Bounds on the magnetization curve of the spin-1/2 Heisenberg antiferromagnet on the hyperhoneycomb lattice, J = (1, 1)

Spins 1/2 sit on the infinite hyperhoneycomb lattice (the three-coordinated net (10,3)-b). Its 3D cell has four sites (A1 to A4), and A2(0,1,0) is A2 shifted by (0,1,0) cells. Each cell's six bonds form two symmetry classes:
class 1, J₁ = 1: A1–A4, A2–A3 (making dimers)
class 2, J₂ = 1: A1–A2, A1–A2(0,1,0), A3–A4(0,0,−1), A3–A4(1,0,−1) (making chains)
H = Σ J Sᵢ·Sⱼ − h Σ Sᶻᵢ counts each bond once, with ħ = 1. Bound the ground-state energy per site e at every h ≥ 0, and the field h* at which all spins become polarized.

Decimal bounds and ranges are rounded outwards (lower ends down, upper ends up). Gaps come from the rounded bounds.

Let c₁, c₂ be the mean of ⟨S·S⟩ over each class, and m that of ⟨Sᶻ⟩. Then e = (1/2)c₁ + c₂ − hm. A piece with total spin T has Tᶻ ≤ T, so any rising line under its levels, plotted against T, is an operator inequality in Tᶻ. Averaged over the piece's symmetry copies, it holds for these means in any state. S₁, S₂, … are a piece's spins as listed, and a sum of spins shares its letter with its quantum number.

The bond A1–A4 has levels −3/4, 1/4 at T = 0, 1, so c₁ ≥ max[−3/4, 2m − 3/4].
The bond A1–A2 likewise gives c₂ ≥ max[−3/4, 2m − 3/4].
(a) On the three-arm star {A1, A2, A4, A2(0,1,0)}, K = S₂+S₃+S₄ and T = S₁+K give S₁·K = (1/2)T(T+1) − (1/2)K(K+1) − 3/8. Its lowest level for each T is −3/4, −5/4, 3/4 at T = 0, 1, 2, and Tᶻ averages to 4m. So
  c₁ + 2c₂ ≥ max[−5/4, 8m − 13/4].

Minimizing e under these, with c₁ ≤ 1/4, c₂ ≤ 1/4 and |m| ≤ 1/2, gives a broken line:
h | optimal c₁, c₂ | optimal m | e ≥
0 to 3 | −5/12, −5/12 | 1/6 | −5/8 − (1/6)h
above 3 | 1/4, 1/4 | 1/2 | 3/8 − (1/2)h
As e is concave in h, and its slope is at least −1/2, only the corners need proof, each by a positive combination of the inequalities:
  h = 0: e = (1/2)(c₁ + 2c₂) ≥ −5/8
  h = 3: e = (1/2)(c₁ − 2m) + (c₂ − 2m) ≥ −3/8 − 3/4 = −9/8

Trial states give upper bounds. In the cone state the spins have azimuth 0° at A1, 180° at A2, 0° at A3, 180° at A4 in every cell, and one polar angle θ. So e ≤ −(3/8) sin²θ + (3/8) cos²θ − (1/2)h cos θ, which is least at cos θ = (1/3)h, up to 1.
State 1 has A1 and A3 down and the rest up: c₁ = −1/4, c₂ = −1/4 and m = 0, so e ≤ −3/8.
State 2 has all spins up: c₁ = 1/4, c₂ = 1/4 and m = 1/2, so e ≤ 3/8 − (1/2)h.

The pieces are added one at a time below. Gaps are relative to 0.375, the size of the trial energy at h = 0. The last column is what the inequalities allow once e is at most the trial energy, before that is rounded.
h | e ≥ from bonds | with (a) | e ≤ | gap | m over its saturated value
0 | −1.125 | −0.625 | −0.375 (state 1) | 67% | ≤ 0.50
0.5 | −1.125 | −0.709 | −0.395 (cone) | 84% | ≤ 0.59
1 | −1.125 | −0.792 | −0.458 (cone) | 89% | ≤ 0.67
1.5 | −1.125 | −0.875 | −0.562 (cone) | 83% | ≤ 0.75
2 | −1.125 | −0.959 | −0.708 (cone) | 67% | 0.08 to 0.84
2.5 | −1.125 | −1.042 | −0.895 (cone) | 39% | 0.21 to 0.92

Above h = 3 the lower bound equals the polarized state's energy, so h* ≤ 3. The cone is lower than that state up to h = 3. So h* = 3 exactly.